Three proposed lower bounds for three attracting masses, 1, 3 and 9

In the 3D continuum (ħ = 1), three particles with masses 1, 3 and 9 have
H = p₁²/2 + p₂²/6 + p₃²/18 − 3/r₁₂ − 3/r₁₃ − 5/r₂₃.
E is the bottom of the spectrum at zero total momentum.
Test these claims.
(a) E is concave in the inverse masses and couplings, so they may be replaced by their means, 13/27 and 11/3. Hall and Post's bound then gives E ≥ −(9/8)·(11/3)²/(13/27).
(b) Replace each −g/r by its tangent in r², −3g/(2d) + gr²/(2d³), with g/d³ = 10mᵢmⱼ. All six modes then have frequency √130, so E ≥ 3√130 − 1.5·(270^(1/3) + 810^(1/3) + 6750^(1/3)).
(c) The local energy of exp(−9r₁₂/8 − 1.35r₁₃ − 45r₂₃/8) is at least its value for a large triangle, where the 1/r terms vanish and no cosine exceeds 1: E ≥ (−27/8 − 4.05 − 225/8 − 6.075 − 135/16 − 27/8)/4.

Final and intermediate bounds are rounded outwards (lower ones down, upper ones up) unless marked otherwise, with their coefficients rounded in the safe direction. The gap comes from the printed bounds.

1. A trial state. Any state's mean energy bounds E from above. Put r₁₂ = x + y, r₁₃ = x + z, r₂₃ = y + z, with volume r₁₂r₁₃r₂₃ dx dy dz. For the weight exp(−αx − βy − γz), let Π = αβγ. In units of 1/Π³, the overlap (the integral of 1) is 2(α + β + γ)(αβ + αγ + βγ) − 4Π, and the integral of 1/r₁₂ is 2α²β² + (α + β + γ)Π. By parts, ψ = e^(−F) has ⟨p²⟩ = ⟨∇²F⟩/2. Take ψ = exp(−r₁₂/2 − r₁₃ − 7r₂₃/2).
ψ² has (α, β, γ) = (3, 8, 9), Π = 216 and overlap 2·20·123 − 4·216 = 4056. 1/r₁₂ gives 2·24² + 4320 = 5472, 1/r₁₃ gives 2·27² + 4320 = 5778 and 1/r₂₃ gives 2·72² + 4320 = 14688.
Then p₁² gives (1/2)·5472 + 5778 = 8514, p₂² gives (1/2)·5472 + (7/2)·14688 = 54144 and p₃² gives 5778 + (7/2)·14688 = 57186. The kinetic energy is (1/2)·8514 + (1/6)·54144 + (1/18)·57186 = 16458 and the net attraction is 3·5472 + 3·5778 + 5·14688 = 107190.
Multiplying the exponents by λ gives ⟨H⟩ ≤ 4.0577λ² − 26.427λ. At λ ≈ 3.256, E ≤ −26.427²/(4·4.0577) ≤ −43.02.

2. A bound that holds. Each of these momenta is conjugate to its pair's separation, and is squared using p₁ + p₂ + p₃ = 0:
k₁₂ = 0.9p₁ − p₂/10, k₁₂² = 0.9p₁² + p₂²/10 − 0.09p₃²
k₁₃ = 0.94p₁ − 0.06p₃, k₁₃² = 0.94p₁² − 0.0564p₂² + 0.06p₃²
k₂₃ = 0.7p₂ − 0.3p₃, k₂₃² = −0.21p₁² + 0.7p₂² + 0.3p₃²
The kinetic energy is at least 0.303k₁₂² + 0.29k₁₃² + 0.218k₂₃², term by term:
p₁²: 0.9·0.303 + 0.94·0.29 − 0.21·0.218 ≤ 1/2
p₂²: 0.1·0.303 − 0.0564·0.29 + 0.7·0.218 ≤ 1/6
p₃²: −0.09·0.303 + 0.06·0.29 + 0.3·0.218 ≤ 1/18
As ak² − g/r ≥ −g²/(4a), E ≥ −(9/0.303 + 9/0.29 + 25/0.218)/4 ≥ −43.86.

3. The claims.
(a) comes to −31.42 (rounded down), and is false: the trial state lies at least 11.6 below it. Concavity runs the other way: the symmetric system is the mean of the six relabellings of this one, so its energy is at least E.
(b) comes to −17.83 (rounded down), and is false: the trial state lies at least 25.19 below it. −1/r is concave in r², so its tangents lie above it, and the number is an upper bound.
(c) comes to −13.36 (rounded down), and is false: the trial state lies at least 29.66 below it. Those exponents are half the cusp values, so −3/(2r₁₂) − 3/(2r₁₃) − 5/(2r₂₃) is left over and the local energy has no lower bound.

Result: −43.86 ≤ E ≤ −43.02. The gap is 2.0% of the trial state's total binding, 43.02.